The one-dimensional soft-Coulomb model of [Li–He]³⁺

Two electrons on a continuous line repel by w(r) = 1/√(r² + 1), in atomic units. Fixed nuclei of charges 3 and 2 at x = −1.5 and 1.5 attract each with v(x) = −3/√((x + 1.5)² + 1) − 2/√((x − 1.5)² + 1). E is the lowest singlet, and E′ the lowest triplet. Nuclear repulsion is not included.

Bounds, including those on v, orbital energies and Onsager's cost, are rounded outwards (lower ones down, upper ones up). Gaps and the percentage recovered come from the printed numbers.

Cutting the line at ±7 with Neumann conditions can only lower E, and v ≥ −0.771 outside. With one or two electrons out there, their repulsion dropped and the rest bounded as below, the energy is at least −3.038 − 0.771 = −3.809 or −2 × 0.771 = −1.542. So a lower bound for |x| < 7 holds on the whole line, up to −3.809.

At the nuclei, v(−1.5) = −3 − 2/√10 = −3.632 and v(1.5) = −3/√10 − 2 = −2.949. Inside the cuts, orbitals 1 to 4 have energies of at least −3.038, −2.502, −1.929, −1.434. Dropping w gives E ≥ −2 × 3.038 = −6.076.

Onsager: w is positive definite, so the two electrons with countercharges 1.2 and 0.6 at −1.5 and 1.5 have energy ≥ 0, self-terms included. In place of their repulsion, v becomes −1.8/√((x + 1.5)² + 1) − 1.4/√((x − 1.5)² + 1), at a cost of ½(2 + 1.2² + 0.6²)w(0) + 0.72w(3) ≤ 2.128. The new levels inside the cuts give E ≥ −2 × 1.849 − 2.128 = −5.826, recovering 36% of w's effect (about 0.702).

A preliminary trial state gives E ≤ −5.37. Bazley's inequality w ≥ P[P(w + c)⁻¹P]⁻¹P − c holds for any projection P and shift c > 0. If P keeps the orbital products with energy under the cutoff −5.37 + c, all others stay at or above −5.37, and a finite matrix gives the bound. For the orbitals (1,1) alone, ⟨w⟩ ≈ 0.752 would become 1/0.9952 − 0.3 ≈ 0.705 at c = 0.3. The cutoff −5.07 keeps (1,1) and (1,2), where 1/(w + 0.3) ≈ [[0.995, −0.119], [−0.119, 1.243]]. From unrounded entries and orbital energies, H becomes [[−5.358, 0.097], [0.097, −5.025]], which gives −5.385. The best trial state's main configurations in the first eight orbitals have these uncertified weights.
orbitals | energy | in that matrix's lowest state | in the best trial state
(1,1) | −2 × 3.038 = −6.076 | 0.9316 | 0.8990
(1,2) | −3.038 − 2.502 = −5.540 | 0.0684 | 0.0745
(2,2) | −2 × 2.502 = −5.004 | left out | 0.0124
(1,3) | −3.038 − 1.929 = −4.967 | left out | 0.0104
(2,3) | −2.502 − 1.929 = −4.431 | left out | 0.0016
(1,4) | −3.038 − 1.434 = −4.472 | left out | 0.0010
(3,3) | −2 × 1.929 = −3.858 | left out | 0.0006
all others | – | under 0.0005 | 0.0005

Rayleigh–Ritz with walls at ±7 gives upper bounds, and gaps are relative to w's effect, 0.702.
c | cutoff | Neumann states | lower | upper | gap | time
0.3 | −5.07 | 2 | −5.385 | −5.345 | 5.7% | 40 ms
1.5 | −3.87 | 9 | −5.3752 | −5.3719 | 0.47% | 40 ms
3 | −2.37 | 26 | −5.37454 | −5.37408 | 0.066% | 40 ms
10 | 4.63 | 146 | −5.3744150 | −5.3744065 | 0.0012% | 70 ms
Neumann cuts at ±2 give −5.753 inside but only −6.495 outside, and walls there give −4.656. Neumann cuts at ±4 give −5.381 inside and −4.512 outside, and walls there give −5.369. Altogether −5.3744150 ≤ E ≤ −5.3744065.

The same method encloses the other state.
state | bound without w (inside the cuts) | main orbitals and weight | lower | upper | minus E
lowest triplet | −5.540 | (1,2), 98% | −5.1408159 | −5.1408117 | [0.2335906, 0.2336033]

Moving the two nuclei gives:
distance | nuclear repulsion | that plus E | E′ − E
2 | 6w(2) = 2.6833 | [−3.37383, −3.37382] | [0.49887, 0.49890]
2.5 | 6w(2.5) = 2.2283 | [−3.45162, −3.45161] | [0.34081, 0.34083]
3 | 6w(3) = 1.897366596 | [−3.4770485, −3.4770399] | [0.2335906, 0.2336033]
3.5 | 6w(3.5) = 1.6483 | [−3.48795, −3.48793] | [0.16542, 0.16544]
4.5 | 6w(4.5) = 1.3016 | [−3.51563, −3.51562] | [0.10022, 0.10024]
The total falls at each step outwards.